One qubit and three modes with anisotropic, rotating-wave and transverse coupling

With Pauli matrices X, Y, Z and untruncated oscillators a, b and c, in units of a's quantum,
H = 0.5Z + a†a + 0.5b†b + c†c + [(0.5X + 0.25iY)a† + h.c.] + [(0.4X − 0.4iY)b† + h.c.] + X(c + c†).
Bound the ground energy E from below, by sums of squares and by constraints on the ground state's moments.

Bounds are rounded outwards (lower ones down, upper ones up). Gaps and percentages come from the printed numbers, unless stated otherwise.

H is real and commutes with Z(−1)^(a†a + b†b + c†c). A Ritz state with up to 16 quanta gives E ≤ −1.6555990, which is S ≈ 1.16 below the uncoupled level at −0.500. Dropping the squares A†A with A = 0.5X + 0.25iY + a, 0.5A†A with A = 0.8X − 0.8iY + b and A†A with A = X + c leaves −1.9525 + 0.11Z, so E ≥ −2.0625, a gap of 0.35 S.

Any other squares A†A may be dropped too, if what remains acts on the qubit alone. Letting A combine a, a†, b, b†, c, c† and qubit operators of the same symmetry gives −1.9547, closing 26% of that gap. Further terms in A, the best pair first, with the runners-up in brackets:
Zb and Zb†: −1.7131, 86% closed (in their place, the pair with Zc would reach about −1.7169 and that with Za −1.7928).
Zc and Zc†: −1.6877, 92% closed (in their place, the pair with Za would reach about −1.6890).

Pruned and rounded, such a certificate is H = R + Σ Qᵢⱼvᵢ†vⱼ, with Q positive semidefinite and given by its lower triangle:
v = (X, iY, a, a†, c, c†, Zb, Zb†),
Q = [1.283; −0.25, 0.357; 0.371, 0.153, 0.969; 0.129, −0.097, 0, 0.031; 0.972, −0.089, −0.022, 0.066, 0.976; 0.028, −0.089, −0.066, 0.022, 0, 0.024; −0.262, 0.391, −0.006, −0.109, 0.008, −0.094, 0.477; 0.138, 0.009, 0.109, 0.006, 0.094, −0.008, 0, 0.023].
Expanding reproduces H's terms with oscillators, for example:
Xa: 0.371 + 0.129 = 0.5
iYa: −0.153 − 0.097 = −0.25
Xb: 0.391 + 0.009 = 0.4
iYb: 0.262 + 0.138 = 0.4
Xc: 0.972 + 0.028 = 1
a†a: 0.969 + 0.031 = 1
b†b: 0.477 + 0.023 = 0.5
c†c: 0.976 + 0.024 = 1
iYc: 0.089 − 0.089 = 0
ac: −0.066 + 0.066 = 0
What remains is R = −1.718, so E ≥ −1.718. This short version closes 85% of the first gap.

Allowing every A that is linear in the oscillators is the same as minimizing ⟨H⟩ over moments of degree 2 with all ⟨A†A⟩ ≥ 0, and gives −1.6867. An eigenstate also has ⟨[H, O]⟩ = 0, which that optimum violates. Of the most violated cases, these four gain most, with shares from unrounded bounds:
[H, Xc] = −1 − Xc + iYc − 0.5(Zac − Za†c) + 0.8(Zbc − Zb†c) has the mean 0.13. Imposed alone, it closes 25% of what is left.
[H, Xa] = −0.5 + 0.25Z − Xa + iYa − 0.5(Za² − Za†a) + 0.8(Zab − Zb†a) has the mean 0.072. Imposed alone, it closes 6.7% of what is left.
[H, Xb] = −0.4 − 0.4Z − 0.5Xb + iYb − 0.5(Zab − Za†b) + 0.8(Zb² − Zb†b) has the mean 0.056. Imposed alone, it closes 3.5% of what is left.
[H, iYb] = −0.4 − 0.4Z + Xb − 0.5iYb − Zab − Za†b − 0.8(Zb² + Zb†b) − 2(Zbc + Zc†b) has the mean 0.033. Imposed alone, it closes under 1% of what is left.
A ground state has ⟨O†[H, O]⟩ ≥ 0 as well, since O cannot lower its energy. The cases that limit the fourth moments are
O = a²: ⟨Xa†²a + 0.5iYa†²a + 2a†²a²⟩ ≤ 0.
O = ab: ⟨0.4Xa†b†a − 0.4iYa†b†a + 0.5Xa†b†b + 0.25iYa†b†b + 1.5a†b†ab⟩ ≤ 0.
O = ac: ⟨Xa†c†a + 0.5Xa†c†c + 0.25iYa†c†c + 2a†c†ac⟩ ≤ 0.
O = b²: ⟨0.8Xb†²b − 0.8iYb†²b + b†²b²⟩ ≤ 0.
O = bc: ⟨Xb†c†b + 0.4Xb†c†c − 0.4iYb†c†c + 1.5b†c†bc⟩ ≤ 0.
O = c²: ⟨2Xc†²c + 2c†²c²⟩ ≤ 0.

In the table O runs over the products whose commutator fits the degree, and ⟨Oᵢ†[H, Oⱼ]⟩ is a positive matrix.
constraints | moments | lower bound | gap/S | time
degree 2: squares | 31 | −1.6867 | 0.027 | 10 ms
and [H, O] | 31 | −1.6673 | 0.010 | 20 ms
and O†[H, O] | 31 | −1.6673 | 0.010 | 30 ms
degree 4: squares alone | 219 | −1.6867 | 0.027 | 0.2 s
and O†[H, O] for O = a², ab, ac, b², bc, c² | 219 | −1.6591 | 0.0030 | 0.1 s
and [H, O] | 219 | −1.6571 | 0.0013 | 0.2 s
and O†[H, O] | 219 | −1.6556004 | 1.2e-6 | 0.4 s
Squares of degree 4 alone gain nothing, as their quartic terms cannot cancel. The solver's residuals are bounded with the ground state's ‖aᵏψ‖ ≤ 0.75ᵏ, ‖bᵏψ‖ ≤ 1.6ᵏ and ‖cᵏψ‖ ≤ 1, which follow from taking those powers for O. Maximizing ⟨H⟩ under the last row's constraints gives E ≤ −1.65471 with no trial state.

With ⟨H⟩ held below the Ritz bound, the sixth row encloses these moments of the equal mixture of ground states:
moment | first row's optimum (uncertified) | proved
⟨Z⟩ | −0.195 | [−0.24, −0.16]
⟨Xa⟩ | −0.484 | [−0.49, −0.47]
⟨iYa⟩ | 0.093 | [0.05, 0.09]
⟨Xb⟩ | −0.695 | [−0.75, −0.67]
⟨iYb⟩ | −0.117 | [−0.10, −0.02]
⟨Xc⟩ | −0.937 | [−0.95, −0.92]
⟨a²⟩ | 0.219 | [0.220, 0.226]
⟨a†a⟩ | 0.247 | [0.22, 0.25]
⟨b†b⟩ | 0.612 | [0.51, 0.64]